Foreseeing from small pieces where a 2-RDM bound needs help: 6 electrons in 6 orbitals of [HOO···CH₃···H]⁻ with C 1.52 Å from O5 and 2.27 Å from H8

The reacting complex [HOO···CH₃···H]⁻, with C 1.52 Å from O5 and 2.27 Å from H8, in a straight line. Bond lengths in Å: C–H2 1.08; O5–O6 1.42. We keep 6 electrons in 6 localized RHF/6-31G* orbitals, and freeze the other 22. Filled in the mean field: 1 = σ(C–O5), 2 = σ(O5–O6), 3 = σ(C–H2). Empty: 4 = σ*(O5–O6), 5 = σ*(C–O5), 6 = σ*(C–H2).

H = Σ h_pq E_pq + ½ Σ (pq|rs)(E_pq E_rs − δ_qr E_ps), where E_pq = a_p†a_q + b_p†b_q, and a and b annihilate up and down electrons. Our bounds are for this finite model, defined by these rounded integrals, with h_pq = h_qp, (pq|rs) = (qp|rs) = (rs|pq) and all others zero. Repulsion integrals under 15 were replaced by their mean field. All energies are in millihartree.
h11 = −3267, h22 = −2896, h33 = −2413, h44 = −2193, h55 = −2072, h66 = −1501, h12 = −227, h13 = −112, h14 = −71, h15 = 187, h16 = −11, h23 = 79, h24 = −344, h25 = 39, h26 = 10, h34 = 12, h35 = −102, h36 = −219, h45 = 32, h46 = 29, h56 = −48
(11|11) = 828, (11|22) = 509, (11|33) = 375, (11|44) = 547, (11|55) = 612, (11|66) = 372, (22|22) = 756, (22|33) = 231, (22|44) = 704, (22|55) = 378, (22|66) = 234, (33|33) = 707, (33|44) = 242, (33|55) = 455, (33|66) = 644, (44|44) = 717, (44|55) = 404, (44|66) = 242, (55|55) = 599, (55|66) = 452, (66|66) = 640
(12|12) = 28, (14|14) = 32, (15|15) = 152, (24|24) = 220, (35|35) = 28, (36|36) = 157, (45|45) = 15, (56|56) = 27
(11|12) = 18, (11|13) = 18, (11|15) = −125, (11|23) = −20, (11|24) = 156, (11|35) = 36, (11|36) = 76, (11|56) = 35, (22|12) = 43, (22|14) = 35, (22|15) = −110, (22|16) = −18, (22|24) = −20, (22|26) = 20, (22|34) = −21, (22|35) = 15, (22|36) = 34, (33|15) = 79, (33|16) = 24, (33|24) = 39, (33|25) = −19, (33|26) = −15, (33|34) = 30, (44|12) = 30, (44|14) = 23, (44|15) = −134, (44|16) = −18, (44|24) = 23, (44|26) = 18, (44|34) = −22, (44|35) = 18, (44|36) = 33, (44|56) = 19, (55|24) = 97, (55|25) = −17, (55|36) = 109, (66|15) = 80, (66|16) = 21, (66|24) = 35, (66|25) = −19, (66|26) = −15, (66|34) = 27
(12|14) = 28, (12|45) = −16, (14|45) = −20, (15|16) = 16, (15|24) = −67, (15|36) = 33, (35|56) = 24

We want to raise a lower bound on the energy E of the lowest singlet. In a large molecule, trying every condition would be too slow. Can small pieces of it, as in the method of increments, tell us which to add? The variational 2-RDM (two-electron reduced density matrix) lower bound, or bootstrap, is a semidefinite program. Its unknowns are the one- and two-body moments (expectation values), and it minimizes ⟨H⟩ under conditions that the true state meets. The moments that it finds, the minimizer, need not be those of any state. They can be taken real, and averaged over spin rotations. We start with the sum rules ⟨N⟩ = 6, ⟨E_pq N⟩ = 6⟨E_pq⟩ and ⟨S²⟩ = 0, and with ⟨O†O⟩ ≥ 0 for every O that removes two electrons (the P condition), adds two (Q) or moves one (G). At each step we try several further conditions, and keep the cheapest that gains at least half as much as the best.

For orbital 1, say, α1 = a1†a1, β1 = b1†b1, α1′ = 1 − α1, n1 = E11, m1 = 2 − n1, S1 is its spin, and z1, s1 and d1 project on zero, single and double occupation. A configuration lists the number of electrons in each orbital. The upper bound comes from a trial state, here the lowest singlet eigenvector, at −10523.394. Its main configurations, with their weights rounded down, are 222000 96.2%, 202200 1.8%, 220002 0.74%, 022020 0.57%, 112110 0.30%, 121011 0.07%. Numbers are computed in floating point unless they are called proved. Proved bounds are rounded outwards. Unproved energies and gains can be off by 1 in their last digit, as we round them so that they add up. Working uses the printed numbers, an expectation value given without working uses the unrounded moments, and a 0 may be a small number rounded.

We group each empty orbital with the filled one with which it has the largest exchange integral (pq|pq), which gives {1,5}, {2,4} and {3,6}. A piece is a few of these groups, with the other orbitals frozen at their mean-field occupations. P, Q and G are exact for two electrons or two holes, so the error starts with pairs of groups. We compare them with the lowest singlet of each such piece that has two to four empty orbitals.
piece | filled orbitals | largest integral that excites both | gap
{1,2,4,5} | σ(C–O5) and σ(O5–O6) | (15|24) = −67 | 1.146
{1,3,5,6} | σ(C–O5) and σ(C–H2) | (15|36) = 33 | 0.426
{2,3,4,6} | σ(O5–O6) and σ(C–H2) | none | 0.085
If these errors simply added, the whole bound's would be 1.657.

Step 1. P, Q and G give −10526.813, which leaves a gap of 3.419. We show a few of the moments, rounded, in units of 10⁻⁴. We mostly pick ones that differ a lot from the trial state's, or that a test below depends on.
moment | meaning | trial state | minimizer
d4 | σ*(O5–O6) doubly occupied | 193 | 204
m2m3 | holes in σ(O5–O6) times holes in σ(C–H2) | 8 | 244
m3n4 | holes in σ(C–H2) times electrons in σ*(O5–O6) | 8 | 265
m3n5 | holes in σ(C–H2) times electrons in σ*(C–O5) | 21 | 132
m3n6 | holes in σ(C–H2) times electrons in σ*(C–H2) | 316 | 343
S1·S4 | spin correlation of σ(C–O5) and σ*(O5–O6) | 2 | 14
E51² | a pair from σ(C–O5) to σ*(C–O5) | −1541 | −1664
Against the trial state, the minimizer changes the terms of H that move no electrons by +5.15. Among the others, it saves most on moving a pair from σ(C–O5) to σ*(C–O5) (−1.87), then two electrons from σ(C–O5) and σ(O5–O6) to σ*(O5–O6) and σ*(C–O5) (−1.27), then a pair from σ(C–O5) to σ*(O5–O6) (−1.04).
With K = n4 + n5 + n6 electrons excited, ⟨K(K − 1)⟩/⟨K⟩ would be 1 for double excitations alone. It is 1.04 in the trial state and 2.07 in the minimizer, whose excitations come in larger bunches.

To find the numbered tests, we scan thousands of simple inequalities at the minimizer, and pick a few that it breaks, favouring short ones with a large estimated gain.

(1) W = S2·S4 − S1·S4 vanishes unless σ*(O5–O6) has an unpaired electron. If only orbital 2 has one too, W ≥ −¾, and if only 1 has, W ≥ −¼. If both have, W is 0 in the quartet and ±½√3 in the doublets. So, rounding down, W ≥ −⅞ s4.
⟨⅞ s4 + S2·S4 − S1·S4⟩ = ⅞(35) + (−24) − 14 ≈ −7.4, which is impossible. The trial state gives 2.7.

(2) An odd number of electrons in σ(C–H2), σ*(C–O5) and σ*(C–H2) leaves a net spin. With Y = m3 − n5 − n6 + 1 and T = S3 + S5 + S6, Y + 2Tz is odd, so its square is at least 1, and averaging over rotations gives 3Y² + 4T² ≥ 3.
⟨Y²⟩ = ⟨1 + 3 m3 − n5 − n6 + 2 z3 + 2 d5 + 2 d6 − 2 m3n5 − 2 m3n6 + 2 n5n6⟩ = 10000 + 3(187) − 209 − 175 + 2(91) + 2(82) + 2(82) − 2(132) − 2(343) + 2(60) = 9857
⟨T²⟩ = ⟨¾ s3 + ¾ s5 + ¾ s6 + 2 S3·S5 + 2 S3·S6 + 2 S5·S6⟩ = ¾(6) + ¾(45) + ¾(12) + 2(−1) + 2(−4) + 2(0) ≈ 37
⟨3Y² + 4T² − 3⟩ = 3(9857) + 4(37) − 30000 = −281, which is impossible. The trial state gives 6.

Erdahl's T1 condition is ⟨O†O + OO†⟩ ≥ 0 for any sum O of products of three annihilators. The three-body terms cancel. T2 is like T1, but for products of a creator followed by two annihilators. Braces limit O to some orbitals. Doublet or quartet limits O to that spin. We can ask that a few orbitals have a positive reduced density matrix, with only the electron numbers and spins that the other orbitals can complete. Its higher moments are new unknowns, shared with any other condition on those orbitals.
A condition's cost is its number of Lagrange multipliers: one for an equation or inequality, and r(r + 1)/2 for each spin block with r rows, which makes 2034 for P, Q and G. Its gain is the rise in the bound when we add it and solve again. Its gain in its piece is defined in the same way, for the piece made of its own orbitals, with the conditions kept so far that lie there.
condition | cost | gain in its piece | gain
T1 on {1,2,4,5} | 220 | 1.006 | 1.261
T1 on {1,3,5,6} | 220 | 0.412 | 1.014
T1 on {2,3,4,6} | 220 | 0.050 | 0.168
quartet T2 on {1,2,4,5} | 300 | 1.006 | 1.208
quartet T2 on {1,3,5,6} | 300 | 0.412 | 1.068
density matrix of {2,3,4,6} | 860 | 0.085 | 0.593
We keep T1 on {1,2,4,5}, and the gap falls to 2.158.

Step 2.
moment | meaning | trial state | minimizer
m2m3 | holes in σ(O5–O6) times holes in σ(C–H2) | 8 | 291
m3n4 | holes in σ(C–H2) times electrons in σ*(O5–O6) | 8 | 298
m3n6 | holes in σ(C–H2) times electrons in σ*(C–H2) | 316 | 346
E42² | a pair from σ(O5–O6) to σ*(O5–O6) | −2693 | −2717
E51E42 | electrons from σ(C–O5) to σ*(C–O5) and from σ(O5–O6) to σ*(O5–O6) | 1097 | 1178
⟨K(K − 1)⟩/⟨K⟩ is 2.06, against 1.04 in the trial state.

The negative eigenvalues of the whole T1 matrix, over spin orbitals, add up to −1092 in those units, with most weight on products of the orbitals 226 (11%), 344 (10%), 345 (9%) and 126 (9%). Those of T2 add up to −5118, led by 4†26 (9%), 2†34 (8%), 4†24 (3%) and 5†26 (3%).

(3) This tests the amplitude for moving a pair from σ(O5–O6) to σ*(O5–O6) with the T2 operators u = b3†a2b2 and v = b3†a4b4, writing (u,v) for ⟨u†v + vu†⟩.
(u,u) = ⟨α2β2β3′ + α2′β2′β3⟩ = ⟨½ m3 + z2 − ½ m2m3⟩ = ½(187) + 190 − ½(291) = 138
(v,v) = ⟨β3′α4β4 + β3α4′β4′⟩ = ⟨1 − ½ m3 − n4 + d4 + ½ m3n4⟩ = 10000 − ½(187) − 438 + 199 + ½(298) = 9816.5
(u,v) = ⟨a4†b4†b2a2⟩ = ⟨½ E42²⟩ = ½(−2717) = −1358.5
For O = 7u + v, (O,O) = 49(138) + 9816.5 + 14(−1358.5) = −2440.5, which is impossible. The trial state gives 3858.

(4) This tests the amplitude for moving a pair from σ(C–O5) to σ*(C–O5) with the T1 operators u = a3a6b6, v = a3a5b5 and w = a1b1a3.
(u,u) = ⟨α3α6β6 + α3′α6′β6′⟩ = ⟨½ m3 + d6 − ½ m3n6⟩ = ½(187) + 82 − ½(346) = 2.5
(v,v) = ⟨α3α5β5 + α3′α5′β5′⟩ = ⟨½ m3 + d5 − ½ m3n5⟩ = ½(187) + 74 − ½(126) = 104.5
(w,w) = ⟨α1β1α3 + α1′β1′α3′⟩ = ⟨1 − m1 − ½ m3 + z1 + ½ m1m3⟩ = 10000 − 196 − ½(187) + 72 + ½(113) = 9839
(u,v) = ⟨a6†b6†b5a5⟩ = ⟨½ E65²⟩ = ½(45) = 22.5
(u,w) = ⟨a6†b6†b1a1⟩ = ⟨½ E61²⟩ = ½(102) = 51
(v,w) = ⟨a5†b5†b1a1⟩ = ⟨½ E51²⟩ = ½(−1569) = −784.5
For O = 20u − 10v − w, (O,O) = 400(2.5) + 100(104.5) + 9839 − 400(22.5) − 40(51) + 20(−784.5) = −5441, which is impossible. The trial state gives 4138.

T2′ extends T2 by letting each of its two squares add its own single annihilators, on any of the same orbitals, to O.
condition | cost | gain in its piece | gain
T1 on {1,3,5,6} | 220 | 0.412 | 0.607
quartet T2 on {1,2,4,5} | 300 | 0.000 | 0.041
quartet T2 on {1,3,5,6} | 300 | 0.412 | 0.692
density matrix of {2,3,4,6} | 860 | 0.085 | 0.530
T2′ on {2,3,4,6} | 2928 | 0.085 | 0.303
The last addition has cut the gain of quartet T2 on {1,2,4,5} from 1.208 to 0.041. We keep T1 on {1,3,5,6}, and the gap falls to 1.551.

Step 3.
moment | meaning | trial state | minimizer
m2m3 | holes in σ(O5–O6) times holes in σ(C–H2) | 8 | 251
m3n4 | holes in σ(C–H2) times electrons in σ*(O5–O6) | 8 | 263
E63² | a pair from σ(C–H2) to σ*(C–H2) | −1744 | −1783
E65n4 | an electron from σ*(C–O5) to σ*(C–H2), times electrons in σ*(O5–O6) | 0 | −79
E51E42 | electrons from σ(C–O5) to σ*(C–O5) and from σ(O5–O6) to σ*(O5–O6) | 1097 | 1165
⟨K(K − 1)⟩/⟨K⟩ is 1.80, against 1.04 in the trial state.

(5) This tests the amplitude for moving an electron from σ(C–H2) to σ*(O5–O6) with the T1 operators u = a3b4a6, v = a3b3a6 and w = a3b4a5.
(u,u) = ⟨α3β4α6 + α3′β4′α6′⟩ = ⟨½ m3 − ¼ m3n4 − ¼ m3n6 + ¼ n4n6 − ⅓ S3·S4 + ⅓ S3·S6 − ⅓ S4·S6⟩ = ½(186) − ¼(263) − ¼(336) + ¼(246) − ⅓(−10) + ⅓(−6) − ⅓(9) ≈ 3.1
(v,v) = ⟨α3β3α6 + α3′β3′α6′⟩ = ⟨½ n6 + z3 − ½ m3n6⟩ = ½(174) + 86 − ½(336) = 5
(w,w) = ⟨α3β4α5 + α3′β4′α5′⟩ = ⟨½ m3 − ¼ m3n4 − ¼ m3n5 + ¼ n4n5 − ⅓ S3·S4 + ⅓ S3·S5 − ⅓ S4·S5⟩ = ½(186) − ¼(263) − ¼(62) + ¼(80) − ⅓(−10) + ⅓(0) − ⅓(−5) ≈ 37
(u,v) = ⟨−b4†b3α3′ + b4†b3α6⟩ = ⟨−½ E43m3 + ⅓ E43n6 + ⅙ E63E46⟩ = −½(10) + ⅓(−15) + ⅙(0) = −10
(u,w) = ⟨−a6†a5α3′ + a6†a5β4⟩ = ⟨−⅙ E65m3 + ⅓ E65n4 − ⅙ E63E35 + ⅙ E45E64⟩ = −⅙(−11) + ⅓(−79) − ⅙(−6) + ⅙(35) ≈ −17.7
(v,w) = ⟨a5†b4†b3a6⟩ = ⟨⅓ E43E56 + ⅙ E53E46⟩ = ⅓(5) + ⅙(−2) ≈ 1.3
For O = 4u + 2v + w, (O,O) = 16(3.1) + 4(5) + 37 + 16(−10) + 8(−17.7) + 4(1.3) ≈ −190, which is impossible. The trial state gives 155.

condition | cost | gain in its piece | gain
T1 on {2,3,4,6} | 220 | 0.050 | 0.169
quartet T2 on {1,3,5,6} | 300 | 0.000 | 0.109
density matrix of {1,2,4,5} | 860 | 0.141 | 0.452
density matrix of {1,3,5,6} | 860 | 0.013 | 0.399
density matrix of {2,3,4,6} | 860 | 0.085 | 0.437
T2′ on {1,3,5,6} | 2928 | 0.013 | 0.228
We keep the density matrix of {1,2,4,5}, and the gap falls to 1.099.

Step 4.
moment | meaning | trial state | minimizer
m2m3 | holes in σ(O5–O6) times holes in σ(C–H2) | 8 | 261
m3n4 | holes in σ(C–H2) times electrons in σ*(O5–O6) | 8 | 273
n4n6 | electrons in σ*(O5–O6) times electrons in σ*(C–H2) | 7 | 263
E43n4 | an electron from σ(C–H2) to σ*(O5–O6), times electrons in σ*(O5–O6) | −1 | 17
E51E42 | electrons from σ(C–O5) to σ*(C–O5) and from σ(O5–O6) to σ*(O5–O6) | 1097 | 1149
Against the trial state, the minimizer changes the terms of H that move no electrons by +2.72. Among the others, it saves most on moving two electrons from σ(C–O5) and σ(O5–O6) to σ*(O5–O6) and σ*(C–O5) (−0.69), then a pair from σ(C–H2) to σ*(C–H2) (−0.56), then a pair from σ(C–O5) to σ*(C–O5) (−0.39).
⟨K(K − 1)⟩/⟨K⟩ is 1.81, against 1.04 in the trial state.

The negative eigenvalues of T1 add up to −675, led by 226 (14%), 344 (13%), 346 (7%) and 236 (6%). Those of T2 add up to −3355, led by 4†26 (11%), 2†34 (10%), 4†24 (4%) and 2†24 (3%).

(6) This tests the amplitude for moving an electron from σ(C–H2) to σ*(O5–O6) with the T2 operators u = b3†a2a4 and v = b4†a2a4.
(u,u) = ⟨α2β3′α4 + α2′β3α4′⟩ = ⟨½ m2 − ¼ m2m3 − ¼ m2n4 + ¼ m3n4 + ⅓ S2·S3 + ⅓ S2·S4 + ⅓ S3·S4⟩ = ½(421) − ¼(261) − ¼(800) + ¼(273) + ⅓(6) + ⅓(−27) + ⅓(−9) = 3.5
(v,v) = ⟨α2α4β4′ + α2′α4′β4⟩ = ⟨½ n4 − d4 + ⅔ S2·S4⟩ = ½(435) − 198 + ⅔(−27) = 1.5
(u,v) = ⟨b4†b3α2′ − b4†b3α4⟩ = ⟨−½ E43n4 + ⅓ E43m2 − ⅙ E42E23⟩ = −½(17) + ⅓(−15) − ⅙(−7) ≈ −12.3
For O = u + v, (O,O) = 3.5 + 1.5 + 2(−12.3) = −19.6, which is impossible. The trial state gives 1.2.

condition | cost | gain in its piece | gain
T1 on {2,3,4,6} | 220 | 0.050 | 0.177
quartet T2 on {1,3,5,6} | 300 | 0.000 | 0.084
quartet T2 on {2,3,4,6} | 300 | 0.050 | 0.219
density matrix of {1,3,5,6} | 860 | 0.013 | 0.336
density matrix of {2,3,4,6} | 860 | 0.085 | 0.439
T2′ on {1,2,4,5} | 2928 | 0.000 | 0.000
We keep the density matrix of {2,3,4,6}, and the gap falls to 0.660.

Step 5.
moment | meaning | trial state | minimizer
m1m3 | holes in σ(C–O5) times holes in σ(C–H2) | 12 | 58
m2n6 | holes in σ(O5–O6) times electrons in σ*(C–H2) | 7 | 14
m3n6 | holes in σ(C–H2) times electrons in σ*(C–H2) | 316 | 322
n5n6 | electrons in σ*(C–O5) times electrons in σ*(C–H2) | 12 | 52
E51E42 | electrons from σ(C–O5) to σ*(C–O5) and from σ(O5–O6) to σ*(O5–O6) | 1097 | 1139

(7) This tests the amplitude for moving an electron from σ*(C–O5) to σ*(C–H2) with the T1 operators u = a2a3a6, v = a2a3a5 and w = a1a3a4.
(u,u) = ⟨α2α3α6 + α2′α3′α6′⟩ = ⟨½ n6 + ¼ m2m3 − ¼ m2n6 − ¼ m3n6 + ⅓ S2·S3 + ⅓ S2·S6 + ⅓ S3·S6⟩ = ½(167) + ¼(14) − ¼(14) − ¼(322) + ⅓(−1) + ⅓(0) + ⅓(−6) ≈ 0.7
(v,v) = ⟨α2α3α5 + α2′α3′α5′⟩ = ⟨½ n5 + ¼ m2m3 − ¼ m2n5 − ¼ m3n5 + ⅓ S2·S3 + ⅓ S2·S5 + ⅓ S3·S5⟩ = ½(179) + ¼(14) − ¼(51) − ¼(63) + ⅓(−1) + ⅓(2) + ⅓(0) ≈ 65
(w,w) = ⟨α1α3α4 + α1′α3′α4′⟩ = ⟨½ n4 + ¼ m1m3 − ¼ m1n4 − ¼ m3n4 + ⅓ S1·S3 + ⅓ S1·S4 + ⅓ S3·S4⟩ = ½(430) + ¼(58) − ¼(74) − ¼(21) + ⅓(−1) + ⅓(2) + ⅓(−1) ≈ 206
(u,v) = ⟨a6†a5 − a6†a5α2′ − a6†a5α3′⟩ = ⟨½ E65 − ⅙ E65m2 − ⅙ E65m3 − ⅙ E62E25 − ⅙ E63E35⟩ = ½(5) − ⅙(−15) − ⅙(−8) − ⅙(−5) − ⅙(−5) = 8
(u,w) = ⟨a2†a6†a4a1⟩ = ⟨⅙ E21E64 − ⅙ E61E24⟩ = ⅙(−11) − ⅙(18) ≈ −4.8
(v,w) = ⟨a2†a5†a4a1⟩ = ⟨⅙ E21E54 − ⅙ E51E24⟩ = ⅙(139) − ⅙(−236) = 62.5
For O = 17u − 3v + w, (O,O) = 289(0.7) + 9(65) + 206 − 102(8) + 34(−4.8) − 6(62.5) ≈ −361, which is impossible. The trial state gives 249.

condition | cost | gain in its piece | gain
quartet T2 on {1,2,4,5} | 300 | 0.000 | 0.000
quartet T2 on {1,3,5,6} | 300 | 0.000 | 0.070
quartet T2 on {2,3,4,6} | 300 | 0.000 | 0.000
density matrix of {1,3,5,6} | 860 | 0.013 | 0.295
T2′ on {1,3,5,6} | 2928 | 0.013 | 0.166
We keep the density matrix of {1,3,5,6}, and the gap falls to 0.365.

At five of the five steps, a condition with the largest gain in its piece also gained most in the whole. But at three of those steps it shared that largest gain with one that did worse in the whole. These five additions cost 3020. Leaving out each addition in turn would lose 0.000, 0.000, 0.372, 0.398 and 0.295. So T1 on {1,2,4,5}, for one, could now be dropped. For comparison, P, Q and G would leave 0.693 with all of T1 at a cost of 2695, or 0.035 with all of T2′ at a cost of 30201.

For the conditions that we kept, the Lagrange multipliers write H as a constant plus terms with nonnegative expectation values (a sum-of-squares certificate, too long to print). Rounding them and the trial state, checking in exact arithmetic and rounding the result outwards proves −10523.760 ≤ E ≤ −10523.394.
Evaluating the certificate in the trial state shows where the remaining gap is, rounded so as to add up: 0.016 in P, 0.007 in Q, 0.213 in G, 0.056 in the density matrix of {1,2,4,5}, 0.031 in the density matrix of {2,3,4,6} and 0.042 in the density matrix of {1,3,5,6}. The other conditions have under 0.001 each.